Frustrating spins 1/2 on a pair of butterflies linked at the bodies

All 8 sites have spin s = 1/2. H = Σ J Sᵢ·Sⱼ over 12 bonds:
J = 3 on 1–5, 2–6
J = 1 on 1–3, 1–4, 2–3, 2–4, 5–7, 5–8, 6–7, 6–8
J = x on 1–2, 5–6
As x rises from 0, bound the first point x* at which the ground state's total spin changes.

Bounds are rounded outwards (lower ones down, upper ones up), and the intercepts and slopes of the states' lines are rounded up.

Write H = A + xB. For x ≤ 0, Lieb–Mattis applies to the sublattices {1,2,7,8} and {3,4,5,6}, of spins 4×1/2 = 2 and 4×1/2 = 2, so S = 0. Let E be the lowest energy with S = 0, and F that of the other 4 sectors. Certified diagonalization (<0.1 s) gives, at x = 0:
S | multiplets | energy ≥ | slope ⟨B⟩ ≤
0 | 14 | −5.906 | 0.288
1 | 28 | −5.577 | 0.247
2 | 20 | −4.794 | 0.084
3 | 7 | −0.803 | 0.501
The one sector left out has energy ≥ 3.499.

Split B into solvable pieces:
  S₁·S₂ ≥ −(1/2)×(1/2 + 1) = −0.75; likewise S₅·S₆
So B ≥ −2×0.75 = −1.5. By Weyl, F ≥ −5.577 − 1.5x while E's state at x = 0 gives E ≤ −5.905 + 0.288x, so x* ≥ 0.328/1.788 ≥ 0.183.

E and F are concave, so they lie above their chords and below their states' lines ⟨A⟩ + x⟨B⟩. The spin holds while one of E's lines is under F's chords, and has changed once one of F's lines is under E's chords.
x = 2: E ≥ −5.778 with line −5.21 − 0.283x, and F ≥ −5.599 (S = 1) with line −4.828 − 0.384x.
  −5.905 + 0.288x minus F's chord is −0.328 at 0 and 0.27 at 2, so x* ≥ 2×0.328/0.598 ≥ 1.09.
x = 1: E ≥ −5.701 with line −5.796 + 0.097x, and F ≥ −5.43 (S = 1) with line −5.45 + 0.021x.
  [1, 2] is safe: at worst, where two of E's lines meet at 0.586/0.38, −5.646 < −5.522.

So S = 0 for every x up to 2, and x* is larger, if it exists. Classical spins start to cant near 1.00. Further diagonalization finds a ground state with S = 0 at x = 3, 5 and 10.